Cutting the Heawood graph into fragments: lower bounds in the attractive Hubbard model

The 14 sites have one orbital each, and the 21 bonds are 1–2–…–14, 1–6, 1–14, 2–11, 3–8, 4–13, 5–10, 7–12 and 9–14. The Hamiltonian is H = −t Σ hᵢⱼ + U Σ nᵢ↑nᵢ↓, where hᵢⱼ = Σσ (c†ᵢσ cⱼσ + h.c.) hops along a bond. Here t = 1 and U = −4, so energies are in units of t.

We bound E₀, the lowest energy of this finite lattice model with 14 electrons, using interacting pieces of at most six sites.

Bounds are rounded outwards (lower ones down, upper ones up). Gaps and percentages come from the printed numbers.

From above, the best determinant found gives −37.680 and a matrix-product state of bond dimension 200 gives E₀ ≤ −39.274, with a hopping energy of −19.3. For a lower bound, put xᵢ = nᵢ − 1 and qᵢ = xᵢ²/2. Since Σxᵢ = 0, the on-site terms equal −4Σqᵢ. If H is cut into pieces, E₀ is at least the sum of their lowest eigenvalues, each taken over all electron numbers N and spins S (Anderson's bound).

Start with the connected triples. Each term is shared equally among those of the 42 pieces that contain it. Like pieces share a row.

piece | how many | N, S | energy ≥
−(1/4)(h₁₂ + h₂₃) − (4/9)(q₁ + q₂ + q₃) | 42 | 2, 0 or 4, 0 | −1.143802

So E₀ ≥ −42×1.143802 = −48.039684. The pieces' ground states disagree: ⟨q₁⟩ is 0.321 in {1, 2, 6} but 0.384 in {1, 13, 14} (the symmetry-averaged trial state has 0.356). Moving a little of a term to the piece where it contributes the higher energy raises the sum.

The next table tunes the shares, then adds a free-electron piece that spans the whole graph (its minimum is −Σ|one-electron levels|), and then lets overlapping pieces trade terms Sᵢ·Sⱼ, xᵢxⱼ and longer hops that cancel in the sum.

pieces | how many | sites in each | equal | tuned | free piece | trades | gap/hopping energy | seconds
bonds | 21 | 2 | −58.28 | −58.28 | −48.70 | −48.70 | 49% | 0.07
stars (a site and its neighbours) | 14 | 4 | −44.39 | −42.01 | −42.01 | −42.01 | 14% | 0.2
connected triples | 42 | 3 | −48.04 | −46.80 | −45.64 | −45.64 | 33% | 0.1
hexagons | 28 | 6 | −44.58 | −44.58 | −44.20 | −43.93 | 24% | 2.6
connected sets of four | 98 | 4 | −47.60 | −42.01 | −42.01 | −42.01 | 14% | 0.6
bonds with all their neighbours | 21 | 6 | −44.08 | −41.47 | −41.47 | −41.11 | 9.5% | 4.0

For the bonds with all their neighbours, the three steps remove 54%, 0% and 7% of the equal shares' gap. The stars end above the hexagons, although the latter have up to six sites.

Here is a whole certificate on the bonds with all their neighbours, with the shares from the column “trades” rounded. Copies are images under the symmetries of H. A piece's slack is its mean in the symmetry-averaged trial state less its bound.

piece | copies | N, S | energy ≥ | slack
−0.14(h₁₂ + h₂,₁₁ + h₃₄ + h₃₈) − 0.02(h₁₄ + h₁₈ + h₄,₁₁ + h₈,₁₁) − 0.36h₂₃ − 0.03(q₁ + q₄ + q₈ + q₁₁) − (191/150)(q₂ + q₃) + 0.03(S₁·S₂ + S₂·S₁₁ + S₃·S₄ + S₃·S₈) + 0.04(S₁·S₃ + S₂·S₄ + S₂·S₈ + S₃·S₁₁) − 0.08(S₁·S₁₁ + S₄·S₈) − 0.12S₂·S₃ | 21 | 6, 0 | −1.846 | 0.069
−0.08(h₁₂ + h₁₆ + h₁,₁₄ + h₂₃ + h₂,₁₁ + h₃₄ + h₃₈ + h₄₅ + h₄,₁₃ + h₅₆ + h₅,₁₀ + h₆₇ + h₇₈ + h₇,₁₂ + h₈₉ + h₉,₁₀ + h₉,₁₄ + h₁₀,₁₁ + h₁₁,₁₂ + h₁₂,₁₃ + h₁₃,₁₄) + 0.06(h₁₄ + h₁₈ + h₁,₁₀ + h₁,₁₂ + h₂₅ + h₂₇ + h₂₉ + h₂,₁₃ + h₃₆ + h₃,₁₀ + h₃,₁₂ + h₃,₁₄ + h₄₇ + h₄₉ + h₄,₁₁ + h₅₈ + h₅,₁₂ + h₅,₁₄ + h₆₉ + h₆,₁₁ + h₆,₁₃ + h₇,₁₀ + h₇,₁₄ + h₈,₁₁ + h₈,₁₃ + h₉,₁₂ + h₁₀,₁₃ + h₁₁,₁₄) | 1 | free | −2.376 | 0.414

So E₀ ≥ −21×1.846 − 2.376 = −41.142. The slacks of all copies add up to 1.863, which is this certificate's gap up to rounding, and 78% of that lies in the piece on {1, 2, 3, 4, 8, 11} and its images. The best entry in the table of all the cuts gives −41.11 ≤ E₀ ≤ −39.274.